Stark shift of isocyanamide at 50 kV/cm

Treat isocyanamide (SMILES [C-]#[N+]N) as a rigid rotor with principal axes a, b and c, ignoring nuclear spin and any torsion or inversion (whose tunnelling can average away a component of a real dipole). Its calculated dipole (B3LYP/def2-SVPD) is 3.95 D along the a axis and 1.32 D along the c axis. With no angular momentum about the field, a state is a function of the field's direction n = (x, y, z) in the frame (a, b, c). In GHz, with its rounded rotational constants, a coupling of 0.5034 per D·kV/cm and L = −i n×∇ on the unit sphere,

H = 286 L_x² + 10.84 L_y² + 10.61 L_z² − 99.4x − 33.2z.

Bound its lowest eigenvalue E, and how well 50 kV/cm orients the dipole. All claims are about this model, not about experiment.

Bounds, including derived ones and any figure marked "at least", are rounded outwards (lower ones down, upper ones up), and the field term's minimum is rounded down. Gaps and percentages come from the printed bounds.

The field term alone gives E ≥ −104.798. To use the kinetic energy, take Barta's bound E ≥ min Hψ/ψ with ψ = exp(k·n). The linear part of this local energy is (21.45k_x − 99.4)x + (296.84k_z − 33.2)z, when k_y = 0, and the rest is −286(n×k)_x² − 10.84(n×k)_y² − 10.61(n×k)_z². Cancelling the linear part, with k ≈ (4.63, 0, 0.112), proves E ≥ −233, worse than before. The better choice k = (1.85, 0, 0.1) has

Hψ/ψ ≈ −59.718x − 3.516z − 0.108x² + 4.011xz − 39.173y² − 37.1z².

Add 39.18(x² + y² + z² − 1), which is zero, and complete the squares:

39.07(x + 0.05133z − 0.7642)² + 0.007275y² + 1.977(z − 0.114)² − 62.024.

Done in exact fractions, this gives E ≥ −62.03.

From above, k = (2.1, 0, 0.1) has |⟨n⟩| = coth 2|k| − 1/(2|k|) = 0.762620, with |k| = 2.10238, and energy (0.762620/2.10238)(10.725·2.1² + 148.42·0.1² − 99.4·2.1 − 33.2·0.1). Hence E ≤ −59.22.

For a convergent ladder, keep the spherical harmonics up to J, and within the rest replace the field term by its minimum, about −104.798. That lowers H and leaves only shell J + 1 coupled; higher shells lie above 10.61(J + 2)(J + 3) − 104.798. At J = 0 the coupled levels solve E = −99.4²/[3(−83.3 − E)] − 33.2²/[3(192.0 − E)], the rest of shell 1 lies at 191.8, and the bound is the least of all these.

J | lower | Ritz (upper) | gap/|E| | time
0 | −113 | 0 | 190% | 5 ms
1 | −83 | −48 | 59% | 5 ms
2 | −61.2 | −58.1 | 5.2% | 6 ms
3 | −59.45 | −59.33 | 0.20% | 6 ms
4 | −59.4049 | −59.4026 | 0.0039% | 7 ms
5 | −59.404302 | −59.404275 | 4.5×10⁻⁵% | 8 ms
6 | −59.404297 | −59.404296 | 1.7×10⁻⁶% | 10 ms

So the exponentials miss E by 4.4% from below and 0.31% from above, and the ladder passes them at J = 2 and J = 3. Second-order perturbation theory, −(99.4²/21.45 + 33.2²/296.84)/3 = −154.8, is too low by at least 95. Harmonic libration about the field, with quanta 47.67 and 89.54, gives half their sum less 104.798, or −36.19, too high by at least 23. Taken alone, the dipole along a gives [−58.782, −58.781] and the dipole along c gives [−1.2381, −1.2380]; their sum is too low by at least 0.61.

E is concave in the field, and its slope against the relative field is −√(99.4² + 33.2²)⟨cos⟩, for the angle between dipole and field. At 49.5 and 50.5 kV/cm it is at least −58.6334 and −60.1766, against at most −59.4042 midway. So (−58.6334 + 59.4042)/0.01 ≤ √(99.4² + 33.2²)⟨cos⟩ ≤ (−59.4042 + 60.1766)/0.01, and for isocyanamide ⟨cos⟩ lies in [0.7355, 0.7371]. The last Ritz state has ⟨n⟩ = (0.764, 0, 0.038), uncertified, for a dipole along (0.948, 0, 0.317). The next eigenvalue of this H, 21.45 above E without a field, lies in [19.48612, 19.48615] by the last row's matrices, which is 78.8904 to 78.8905 above it.

Gaps and ratios use the printed bounds unless stated. Intermediate decimals and uncertified values are each rounded from full precision, but the libration estimate uses the printed ones. The comparisons with E use the table's best bounds, which are tighter than the worked exponentials'.